Exactly solvable pieces for the spin-3/2 Heisenberg model on a bond-depleted square lattice, J = (1/4, −1/4, 1)

Spins 3/2 sit on an infinite square lattice with 1/4 of its bonds removed. Its 2D cell has eight sites (A1, A2, B1, B2, C1, C2, D1, D2), and D2(−1,0) is D2 shifted by (−1,0) cells. Each cell's twelve bonds form three symmetry classes:
class 1, J₁ = 1/4: A1–C1, A1–C2, A2–C1, A2–C2 (making squares)
class 2, J₂ = −1/4: B1–D1, B1–D2, B2–D1, B2–D2(−1,0) (making chains)
class 3, J₃ = 1: A1–B1, A1–B2, A2–B1(−1,−1), A2–B2(0,−1) (making chains)
H = Σ J Sᵢ·Sⱼ counts each bond once, with ħ = 1. Bound the ground-state energy per site, e.

Decimal bounds are rounded outwards (lower ones down, upper ones up). Gaps and percentages come from the printed numbers.

Let cₖ be the mean of ⟨S·S⟩ over class k. The classes have 1/2, 1/2 and 1/2 bonds per site, so e = (1/8)c₁ − (1/8)c₂ + (1/2)c₃. An operator inequality on a small piece, averaged over its symmetry copies, constrains c₁, c₂ and c₃ in any state. Minimizing e under such constraints gives a lower bound. A piece's sites are numbered as listed, and a sum of spins shares its letter with its quantum number.

Single bonds allow −15/4 ≤ c₁, c₂, c₃ ≤ 9/4, so e ≥ −21/8, with the optimum c = (−15/4, 9/4, −15/4).

Stars.
(a) On the two-arm star {A1, B1, B2}, K = S₂+S₃ and T = S₁+K give S₁·K = (1/2)T(T+1) − (1/2)K(K+1) − 15/8, with minimum −6 at (K, T) = (3, 3/2) (next −9/2 at (2, 1/2), then −7/2 at (3, 5/2)). Its two bonds of class 3 give 2c₃ ≥ −6, which the last optimum's −15/2 violates.
(b) On the three-arm star {A1, B1, B2, C1}, K = S₂+S₃+S₄ and T = S₁+K give S₁·K = (1/2)T(T+1) − (1/2)K(K+1) − 15/8, with minimum −33/4 at (K, T) = (9/2, 3) (next −27/4 at (7/2, 2), then −21/4 at (5/2, 1)). Its bonds 1–4 (class 1) and 1–2, 1–3 (class 3) give c₁ + 2c₃ ≥ −33/4, which the last optimum's −45/4 violates.
By c₂ ≤ 9/4, (a) and (b), e = (1/8)(−c₂) + (1/8)(2c₃) + (1/8)(c₁ + 2c₃) ≥ −9/32 − 3/4 − 33/32 = −33/16, now at c = (−9/4, 9/4, −3).

Complete multipartite pieces.
(c) On the square {A1, A2, C1, C2} (opposite corners first), K = S₁+S₂, L = S₃+S₄ and T = K+L give K·L = (1/2)T(T+1) − (1/2)L(L+1) − (1/2)K(K+1), with minimum −12 at (K, L, T) = (3, 3, 0) (next −11 at (3, 3, 1)). Its four bonds of class 1 give 4c₁ ≥ −12, which the last optimum's −9 satisfies.
They gain nothing, as c = (−9/4, 9/4, −3) still satisfies both inequalities kept for these pieces. The other is 2c₂ + 2c₃ ≥ −12, from equal weights on the square {A1, D1, B1, B2} (opposite corners first).

Trial states give upper bounds.
Put B1, B2, C1, C2, D1 and D2 down and A1 and A2 up in every cell. Then 4 of 4, 0 of 4 and 4 of 4 bonds are antiparallel, so c = (−9/4, 9/4, −9/4) and e ≤ −27/16 = −1.6875.
On each antiparallel bond of class 3, with i up and j down, now apply exp(−2iθ SˣᵢSʸⱼ), and write s = sin θ, u = cos θ. These gates commute, and a partner of spin S shortens a site's mean spin by u^(2S). Summing 2S over a site's partners gives m = 6 (A1, A2, B1, B2) and 0 (C1, C2, D1, D2). With g = uᵐ⁻¹, a gated bond's ⟨S·S⟩ is multiplied by gᵢgⱼ + s(gᵢ + gⱼ), and any other's by u^(2S) for each partner that its ends don't share:
  c₁ = −(9/4)u⁶
  c₂ = (9/4)u⁶
  c₃ = −(9/4)u¹⁰ − (9/2)su⁵
At s = 0.14, c ≈ (−2.1203, 2.1203, −2.6376) and e ≤ −1.8488.

Each row keeps the pieces above it, except in the last column. Gaps run from the exact fractions above to the −1.8488 of the gated state, relative to its magnitude.
pieces added | inequalities kept for these pieces (the strongest for each left side) | e ≥ | gap | e ≥ from these and single bonds
single bonds | 6 | −2.6250 | 42% | −2.6250
stars | 9 | −2.0625 | 12% | −2.0625
complete multipartite pieces | 2 | −2.0625 | 12% | −2.5313
The last column also rests on:
  for complete multipartite pieces, e = (1/8)(−c₂) + (1/2)c₃ + (1/32)(4c₁) ≥ −9/32 − 15/8 − 3/8 = −81/32
Of the inequalities kept in all rows together, seven aren't printed above, as no bound in the table needs them.

So −2.0625 ≤ e ≤ −1.8488. The gated state leaves slack 0.1297 in c₂ ≤ 9/4, 0.7248 in (a) and 0.8545 in (b). Multiplied by 1/8, 1/8 and 1/8, that is 8%, 42% and 50% of the gap of 0.2137. With e ≤ −1.8488, single bonds and the lettered inequalities force −3.000 ≤ c₁ ≤ −0.540; c₂ ≥ 0.540; −3.000 ≤ c₃ ≤ −2.385. Separable pairs have c₃ ≥ −9/4, so there are entangled bonds in class 3.